H₂⁺ at a bond length of 2 in a spheroidal cavity: finding a lower bound with a short, complete proof

An electron moves around two fixed nuclei on the z axis: A, of charge 1, at z = −1, and B, of charge 1, at z = 1. Its distances are a from A and b from B. A hard wall confines it to a + b ≤ 6. E is the ground-state energy. In atomic units, without the constant Coulomb energy between A and B,
  H = −∇²/2 + V, with V = −1/a − 1/b.
A large variational calculation gives a computed E, which guides the searches but is not used in the proofs. The task is to prove a lower bound without a basis set, and to find an upper bound.

Use the prolate spheroidal coordinates λ = (a + b)/2 and μ = (a − b)/2, and let p = λ² − μ², so that 1 ≤ λ ≤ 3, −1 ≤ μ ≤ 1 and V = −2λ/p. The lowest state is unique and has no nodes, so it is a function of λ and μ that is even in μ. With Δ = ∇²,
  |∇λ|² = (λ² − 1)/p, |∇μ|² = (1 − μ²)/p, ∇λ·∇μ = 0, Δλ = 2λ/p, Δμ = −2μ/p.

The local energy of φ = exp(−S) is
  W = Hφ/φ = V + ΔS/2 − |∇S|²/2.
For any state ψ of this form, integration by parts gives ⟨ψ|H − W|ψ⟩ = ∫|∇ψ − ψ∇φ/φ|²/2 ≥ 0, so E ≥ inf W (Barta's inequality). Here S must be finite inside the region. It may have cusps, but no kink across a surface, which would add a delta function to W. To be checked by hand, the proof must be short, so allow at most 20 terms in the numerator of W minus a constant, as one fraction in λ and μ. Limits are for ε → 0⁺. Proved bounds are rounded outwards.

A beam search adds simple terms to S one at a time, within that limit, with constants sized from the variational calculation. At each step it keeps up to three forms of S, judged by their gap to the computed E and the length of the numerator, and in all it tries about 55. The steps below retrace the start of the winning form, and show in hindsight that all but the last fall short of the final bound. Each new term is compared with others that are picked afterwards, from those that do clearly worse, or from the best few of those that are too long for the search.

Start with S = αλ + β ln(3 − λ), for which
  W = (α − 2)λ/p − βλ/(p(3 − λ)) − β(λ² − 1)/(2p(3 − λ)²) − (α − β/(3 − λ))²(λ² − 1)/(2p).
A search over simple configurations finds a few that bound inf W from above.
  At λ = 1 + ε, μ = 1 (at B), εW tends to C₁ = α/2 − β/4 − 1, which must not be negative.
  At λ = 2.5, μ = 1 (on the axis, 1.5 from B), W is W₁ = −α²/2 + 2αβ − 2β² + 10α/21 − 62β/21 − 20/21.
So inf W ≤ W₁ + 8C₁/3 = −α²/2 + 2αβ − 2β² + 38α/21 − 76β/21 − 76/21 = −874/441 − (21α − 42β − 38)²/882. Whatever the coefficients, that is at most −1.98.

Some candidates for a term γf, with all the coefficients optimized (computed):
  f | terms in the numerator | best γ | inf W
  ln(4 − λ) | 12 | 2.2 | −1.98
  μ² | 11 | −0.37 | −1.08
  ln(λ² + μ²) | 22 | −0.50 | −1.48
  ln(2 − μ²) | 18 | 0.53 | −1.18
  λμ² | 15 | −0.49 | −1.35
The winning form has f = μ², for which Δf = 2(1 − 3μ²)/p, so that S = αλ + β ln(3 − λ) + γμ².
The winning form has two more terms, μ⁴ and λ², which raise inf W to about −1.053 (computed). But no short proof is found beyond this step, so stop here.
This step's optimum has α ≈ 1.09, β ≈ −0.511 and γ ≈ −0.370. To leave room to round the coefficients, aim for E ≥ −1.086.

Round the coefficients to fractions one at a time, optimizing the rest again. Repeat with larger denominators, and keep the shortest proof found. With S = 1.09λ − 0.51 ln(3 − λ) − 0.37μ²,
  p(V + 1.086) = 1.086λ² − 2λ − 1.086μ²
  pΔS/2 = 1.09λ + 0.51λ/(3 − λ) + 0.255(λ² − 1)/(3 − λ)² + 1.11μ² − 0.37
  p|∇S|²/2 = 0.5(1.09 + 0.51/(3 − λ))²(λ² − 1) + 0.2738μ²(1 − μ²)
The variables separate, as p(W + 1.086) = F + G with
  F = −0.91λ + 1.086λ² + 0.51λ/(3 − λ) + 0.255(λ² − 1)/(3 − λ)² − 0.5(1.09 + 0.51/(3 − λ))²(λ² − 1)
  G = −0.37 − 0.2498μ² + 0.2738μ⁴
Numerically, F is lowest near λ = 1.09, at 0.4294, and G near μ = 0.68, at −0.4270. As p > 0, it is enough to prove F ≥ 0.428 and G ≥ −0.428.
Clearing the denominators of F,
  N = 20000(3 − λ)²(F − 0.428) = 60744 − 164244λ + 160017λ² − 66116λ³ + 9839λ⁴
Put λ = 3 − 2v, with 0 ≤ v ≤ 1. Then
  N = 19992 − 146676v + 385116v² − 415616v³ + 157424v⁴ = 3200(2 − 7v + 5v²)² + 237(11 − 45v + 36v²)²/4 + v(1 − v)³(2064 + 1097v)/2 + (1 − v²)²(44 + 1097v)/2 + 3/4 + v + v²/4 + v³/2 + v⁴/2
Clearing the denominators of G,
  M = 5000(0.428 + G) = 290 − 1249μ² + 1369μ⁴
Using the symmetry, take 0 ≤ μ ≤ 1. Then rounding each coefficient down gives M ≥ 10R, where
  R = 29 − 125μ² + 136μ⁴
    Its terms come closest to cancelling near μ² = 0.46, so try simple squares, including some that are small there, and choose among them by linear programming:
    = 3(3 − 7μ²)²/2 + 31(1 − 2μ²)²/2 + μ⁴/2
In the final forms, every term is a product of squares and of factors that are nonnegative in the allowed ranges, so W ≥ −1.086 everywhere, and E ≥ −1.086.

For an upper bound, try ψ = P, with P equal to (3 − λ) times a polynomial. With the parameters optimized (computed), a constant polynomial gives −0.8468. Add up to three more terms, one at a time, for as long as each closes at least 5% of the gap to the computed E and leaves the working short.
For the first of them, seven candidates are tried. The best, and a few of those that do clearly worse, would give:
  λ³: −0.9464
  λ: −0.9955
  μ²: −0.8578
Keep λ.
The other six are tried for the next term, and are listed in the same way:
  λ²: −1.0146
  λ²μ²: −1.0028
  λμ²: −1.0060
Keep λ².
The other five are tried for the next term, and are listed in the same way:
  λ³: −1.0153
  λμ²: −1.0255
  μ²: −1.0330
Keep μ².

Take S = 0 and P = (3 − λ)(38 − 23λ + 4λ² + 5μ²). By the variational principle E ≤ ⟨WP² + |∇P|²/2⟩/⟨P²⟩, where ⟨X⟩ is the mean of X over the allowed region. Here
  W = V + ΔS/2 − |∇S|²/2 = −2λ/p
  P² = 12996 − 24396λ + 19429λ² + 3420μ² − 8402λ³ − 4350λμ² + 2081λ⁴ + 2120λ²μ² + 225μ⁴ − 280λ⁵ − 470λ³μ² − 150λμ⁴ + 16λ⁶ + 40λ⁴μ² + 25λ²μ⁴
  |∇P|²/2 = (−0.5(11449 + 170μ² + 925μ⁴) + 10λ(749 + 5μ² + 30μ⁴) + 1.5λ²(1327 + 350μ² − 25μ⁴) − 350λ³(19 + μ²) + 2λ⁴(1831 + 30μ²) − 840λ⁵ + 72λ⁶)/p
The volume element is proportional to λ² − μ², with μ from 0 to 1 and λ from 1 to 3. Every integrand is then a polynomial.
With the exact means, ⟨P²⟩ = 5144/45 and ⟨WP² + |∇P|²/2⟩ ≈ −118.073, which proves E ≤ −1.0329.

Together, −1.086 ≤ E ≤ −1.0329, a window of 0.0531.